H at 0.5 bohr from a hard wall, in a magnetic field of 6: a lower bound from the local energy, built term by term

An electron moves at distance r from a nucleus of charge 1 fixed at the origin. A magnetic field of strength 6 is parallel to z. In the symmetric gauge, and with spin left out, it adds 6²/8 times the squared distance from the axis. A hard wall confines it to z ≥ −0.5. E is the lowest level with angular momentum 0 about the z axis. In atomic units
  H = −∇²/2 + V, with V = 9(r² − z²)/2 − 1/r.
A large variational calculation gives E ≈ 2.18320 (computed). The task is to prove a lower bound without a basis set.

The configurations are |z| ≤ r with z ≥ −0.5. The lowest state is unique and has no nodes, so it is a function of r and z. With Δ = ∇²,
  |∇r|² = 1, |∇z|² = 1, ∇r·∇z = z/r, Δr = 2/r, Δz = 0.

The local energy of φ = exp(−S) is
  W = Hφ/φ = V + ΔS/2 − |∇S|²/2.
For any state ψ of this form, integration by parts gives ⟨ψ|H − W|ψ⟩ = ∫|∇ψ − ψ∇φ/φ|²/2 ≥ 0, so E ≥ inf W (Barta's inequality). Here S must be finite inside the region. It may have cusps, but no kink across a surface, which would add a delta function to W. W is concave in the coefficients of S, so optimizing them is a convex problem with one constraint for each configuration, and only a few constraints are active. Adding a multiple of f to S changes W at the rate Δf/2 − ∇S·∇f. It can raise the best bound by at most its coefficient times the sum of these rates, weighted by the active constraints' Lagrange multipliers. Limits are for ε → 0⁺. Where W diverges, the constraint is that its leading coefficient is not negative, and the rates are those of that coefficient. The rates use the printed coefficients. Multipliers and optimized values are only computed. The multipliers add up to 1, apart from those where W diverges, and negligible ones are left out. “Proved” means that W ≥ the bound, with its denominators cleared, was verified rigorously for all configurations by Bernstein subdivision. Proved bounds are rounded down, and the gaps and their percentages come from the bounds and E as printed.

Start with S = αr + βz + γ ln(0.5 + z), for which
  W = (α − 1)/r + 9(r² − z²)/2 − α²/2 − γ/(2(0.5 + z)²) − (β + γ/(0.5 + z))²/2 − αz(β + γ/(0.5 + z))/r.
With γ = −0.1, β = −0.4 and α = 1.2, E ≥ −0.5 is proved, which leaves a gap of 2.7 to the computed E.
At the optimum, the active constraints are:
  (1) r = 1/ε, z = 1/ε (far away, along +z): W → −α²/2 − αβ − β²/2, multiplier 0.71
  (2) r = 0.25, z = −0.25 (along −z): W = −α²/2 + αβ + 4αγ − β²/2 − 4βγ − 8γ² + 4α − 8γ − 4, multiplier 0.29
Constraint (2) lies on r = −z, where
  W = (1 − α)/z − γ/(2(0.5 + z)²) − (α − β − γ/(0.5 + z))²/2.

Each new term comes from a scan of simple ones, with constants sized from the variational wave function. Every candidate in turn is added, with all the coefficients roughly optimized, and one is picked by how much of the gap it closes, with a penalty for a long Δf. The other candidates shown are sampled afterwards, favouring those that gain, but leaving out any that beat it or nearly tie. Pairs of the candidates shown are tried too, though some may be skipped. A pair is kept only if it looks clearly better than those tried that include the term picked and have no tiny coefficient. The search also tries dropping a term that it added earlier, or changing any constant in it. These tries are reported only when they are adopted.

Round 1. About 45 candidates are tried for a term δf, including these:
  f = z/(3 + r)², Δf = 6z/(3 + r)⁴ − 8z/(r(3 + r)³).
  f = r(r² − z²)/(0.3 + r), Δf = 10r/(0.3 + r) − 6z²/(r(0.3 + r)) − 8r²/(0.3 + r)² + 8z²/(0.3 + r)² + 2r³/(0.3 + r)³ − 2rz²/(0.3 + r)³.
  f = r(r² − z²)/(3 + r), Δf = 10r/(3 + r) − 6z²/(r(3 + r)) − 8r²/(3 + r)² + 8z²/(3 + r)² + 2r³/(3 + r)³ − 2rz²/(3 + r)³.
  f = z/(1 + r)², Δf = 6z/(1 + r)⁴ − 8z/(r(1 + r)³).
With all the coefficients optimized again:
  f | rates at (1), (2) | weighted sum | best δ | bound
  z/(3 + r)² | 0, 0.27 | 0.078 | 24 | 0.00
  r(r² − z²)/(0.3 + r) | 2, 0.91 | 1.7 | 1.3 | 1.63
  r(r² − z²)/(3 + r) | 2, 0.15 | 1.5 | 1.5 | 0.64
  z/(1 + r)² | 0, 2.5 | 0.73 | 1.2 | −0.03
Keep r(r² − z²)/(0.3 + r), so that S = αr + βz + γ ln(0.5 + z) + δr(r² − z²)/(0.3 + r).
With δ = 1.3, γ = −0.3, β = 0.13 and α = 1.23, E ≥ 1.62 is proved, which leaves a gap of 0.56.
At the optimum, the active constraints are:
  (1) r = 2, z = 2 (along +z): multiplier 0.47
  (2) r = 0.19, z = −0.19 (along −z): multiplier 0.29
  (3) r = 1.08, z = 0.3 (at 74° to +z): multiplier 0.24
Constraint (1) lies on r = z, where
  W = (α − 1)/z − γ/(2(0.5 + z)²) + 2δz/(0.3 + z) − (α + β + γ/(0.5 + z))²/2.

Round 2. About 45 candidates are tried for a term ηf, including these:
  f = 1/(0.5 + r + z), Δf = −2/(r(0.5 + r + z)²) + 4/(0.5 + r + z)³ + 4z/(r(0.5 + r + z)³).
  f = r², Δf = 6. It makes ε²W → −2η² at r = 1/ε, z = 1/ε, so η = 0.
  f = z²/(1 + r), Δf = 2/(1 + r) − 6z²/(r(1 + r)²) + 2z²/(1 + r)³.
  f = z/(1 + r)².
  f = z²/r, Δf = 2/r − 4z²/r³.
  f = z³/r², Δf = 6z/r² − 10z³/r⁴.
  f = z²/(0.3 + r)², Δf = 2/(0.3 + r)² − 12z²/(r(0.3 + r)³) + 6z²/(0.3 + r)⁴.
With all the coefficients optimized again:
  f | rates at (1), (2), (3) | weighted sum | best η | bound
  1/(0.5 + r + z) | 0.14, −21, 1.1 | −5.8 | −0.12 | 1.94
  z²/(1 + r) | −1.3, −0.15, 0.46 | −0.54 | −1.1 | 1.79
  z/(1 + r)² | −0.028, 3.1, 0.12 | 0.91 | 0.31 | 1.78
  z²/r | −1.7, −7.3, 0.96 | −2.7 | −0.091 | 1.83
  z³/r² | −2.2, 13, 0.78 | 2.9 | 0.040 | 1.71
  z²/(0.3 + r)² | −0.49, −5.6, 0.59 | −1.7 | −0.12 | 1.78
Keep 1/(0.5 + r + z), so that S = αr + βz + γ ln(0.5 + z) + δr(r² − z²)/(0.3 + r) + η/(0.5 + r + z).
With η = −0.12, δ = 1.36, γ = −0.73, β = 0.2 and α = 1.06, E ≥ 1.92 is proved, which leaves a gap of 0.26.
At the optimum, the active constraints are:
  (1) r = 0.38, z = 0.38 (along +z): multiplier 0.43
  (2) r = 1.06, z = 0.14 (at 82° to +z): multiplier 0.23
  (3) r = 1/ε, z = 1/ε (far away, along +z): W → −α²/2 − αβ − β²/2 + 2δ, multiplier 0.23
  (4) r = 0.32, z = −0.23 (at 136° to +z): multiplier 0.11

Round 3. About 45 candidates are tried for a term ζf, including these:
  f = z²/(1 + r).
  f = z²/(0.3 + r), Δf = 2/(0.3 + r) − 6z²/(r(0.3 + r)²) + 2z²/(0.3 + r)³.
  f = z(r² − z²)/(0.3 + r), Δf = 4z/(0.3 + r) − 8rz/(0.3 + r)² + 8z³/(r(0.3 + r)²) + 2r²z/(0.3 + r)³ − 2z³/(0.3 + r)³.
  f = 1/(0.5 + r − z), Δf = −2/(r(0.5 + r − z)²) + 4/(0.5 + r − z)³ − 4z/(r(0.5 + r − z)³).
With all the coefficients optimized again:
  f | rates at (1), (2), (3), (4) | weighted sum | best ζ | bound
  z²/(1 + r) | −0.095, 0.59, −1.3, −0.52 | −0.26 | −0.48 | 1.998
  z²/(0.3 + r) | −1.0, 0.90, −1.3, −1.4 | −0.68 | −0.24 | 2.020
  z(r² − z²)/(0.3 + r) | 1.1, 0.054, 2, −0.040 | 0.94 | 0.11 | 1.996
  1/(0.5 + r − z) | −11, 2.2, 0, 6.0 | −3.6 | −0.057 | 2.060
Keep 1/(0.5 + r − z), so that S = αr + βz + γ ln(0.5 + z) + δr(r² − z²)/(0.3 + r) + η/(0.5 + r + z) + ζ/(0.5 + r − z).
With ζ = −0.06, η = −0.18, δ = 1.45, γ = −0.91, β = 0.49 and α = 0.806, E ≥ 2.058 is proved, which leaves a gap of 0.13.
At the optimum, the active constraints are:
  (1) r = 0.43, z = 0.33 (at 40° to +z): multiplier 0.49
  (2) r = 1/ε, z = 1/ε (far away, along +z): W → −α²/2 − αβ − β²/2 + 2δ, multiplier 0.24
  (3) r = 0.32, z = −0.17 (at 122° to +z): multiplier 0.16
  (4) r = 1.53, z = 0.48 (at 72° to +z): multiplier 0.11

Round 4. About 40 candidates are tried for a term κf, including these:
  f = z/(3 + r), Δf = 2z/(3 + r)³ − 4z/(r(3 + r)²).
  f = (r² − z²)/(0.5 + r²), Δf = 8(1 − 3r² + 7z² − 2r⁴ + 6r²z²)/(1 + 2r²)³.
  f = 1/(0.2 + r − z), Δf = −2/(r(0.2 + r − z)²) + 4/(0.2 + r − z)³ − 4z/(r(0.2 + r − z)³).
  f = ln(0.5 + r²), Δf = 6/(0.5 + r²) − 4r²/(0.5 + r²)².
  f = z³/r².
  f = ln(3 + r), Δf = 2/(r(3 + r)) − 1/(3 + r)².
With all the coefficients optimized again:
  f | rates at (1), (2), (3), (4) | weighted sum | best κ | bound
  z/(3 + r) | −0.16, 0, 0.84, 0.094 | 0.066 | 0.16 | 2.066
  (r² − z²)/(0.5 + r²) | 1.1, 0, 0.98, −1.5 | 0.53 | 0.081 | 2.091
  1/(0.2 + r − z) | −0.59, 0, 14, 3.1 | 2.3 | 0.0034 | 2.066
  ln(0.5 + r²) | 2.4, 0, 1.5, −4.2 | 0.95 | 0.078 | 2.082
  z³/r² | 0.56, −1.3, −1.2, 0.81 | −0.14 | no gain (meaning under about 1% of what is left to gain)
  ln(3 + r) | 0.36, 0, 0.073, −0.84 | 0.096 | 0.15 | 2.069
Keep (r² − z²)/(0.5 + r²), so that S = αr + βz + γ ln(0.5 + z) + δr(r² − z²)/(0.3 + r) + η/(0.5 + r + z) + ζ/(0.5 + r − z) + κ(r² − z²)/(0.5 + r²).
With κ = 0.08, ζ = −0.044, η = −0.15, δ = 1.46, γ = −0.944, β = 0.534 and α = 0.755, E ≥ 2.089 is proved, which leaves a gap of 0.094.
At the optimum, the active constraints are:
  (1) r = 0.91, z = 0.54 (at 54° to +z): multiplier 0.53
  (2) r = 0.28, z = 0.22 (at 38° to +z): multiplier 0.25
  (3) r = 1/ε, z = 1/ε (far away, along +z): W → −α²/2 − αβ − β²/2 + 2δ, multiplier 0.14
  (4) r = 0.3, z = −0.2 (at 132° to +z): multiplier 0.06
  (5) r = 0.33, z = −0.33 (along −z): multiplier 0.02

Round 5. About 40 candidates are tried for a term νf, including these:
  f = (r² − z²)/(1 + r²), Δf = 4/(1 + r²) − 14r²/(1 + r²)² + 14z²/(1 + r²)² + 8r⁴/(1 + r²)³ − 8r²z²/(1 + r²)³.
  f = r(r² − z²)/(3 + r).
  f = ln(5 + r + z), Δf = 10/(r(5 + r + z)²).
  f = z/(0.3 + r), Δf = 2z/(0.3 + r)³ − 4z/(r(0.3 + r)²).
  f = z/(0.3 + r)², Δf = 6z/(0.3 + r)⁴ − 8z/(r(0.3 + r)³).
  f = z²/(3 + r)², Δf = 2/(3 + r)² − 12z²/(r(3 + r)³) + 6z²/(3 + r)⁴.
With all the coefficients optimized again:
  f | rates at (1), (2), (3), (4), (5) | weighted sum | best ν | bound
  (r² − z²)/(1 + r²) | −1.1, 1.4, 0, 1.1, 1.8 | −0.13 | −0.061 | 2.095
  r(r² − z²)/(3 + r) | −0.28, 0.22, 2, 0.22, 0.20 | 0.20 | 0.11 | 2.100
  ln(5 + r + z) | −0.22, 0.46, 0, 0.65, 0.61 | 0.050 | 0.088 | 2.093
  z/(0.3 + r) | 0.12, −3.3, 0, 6.2, 8.1 | −0.23 | −0.034 | 2.095
  z/(0.3 + r)² | 0.57, −9.0, 0, 11, 9.0 | −1.1 | −0.029 | 2.109
  z²/(3 + r)² | 0.045, 0.063, 0, −0.036, −0.27 | 0.032 | 1.5 | 2.111
Keep z²/(3 + r)², so that S = αr + βz + γ ln(0.5 + z) + δr(r² − z²)/(0.3 + r) + η/(0.5 + r + z) + ζ/(0.5 + r − z) + κ(r² − z²)/(0.5 + r²) + νz²/(3 + r)².
With ν = 1.5, κ = 0.14, ζ = −0.045, η = −0.16, δ = 1.48, γ = −0.94, β = 0.503 and α = 0.68, E ≥ 2.108 is proved, which leaves a gap of 0.075.

In all, S = 0.68r + 0.503z − 0.94 ln(0.5 + z) + 1.48r(r² − z²)/(0.3 + r) − 0.16/(0.5 + r + z) − 0.045/(0.5 + r − z) + 0.14(r² − z²)/(0.5 + r²) + 1.5z²/(3 + r)²
gives E ≥ 2.108. The gap is 2.8% of the first one. Optimized, all the terms give 2.111, and leaving out one that was added earlier would give:
  without r(r² − z²)/(0.3 + r): 0.0
  without 1/(0.5 + r + z): 1.73
  without 1/(0.5 + r − z): 2.006
  without (r² − z²)/(0.5 + r²): 2.067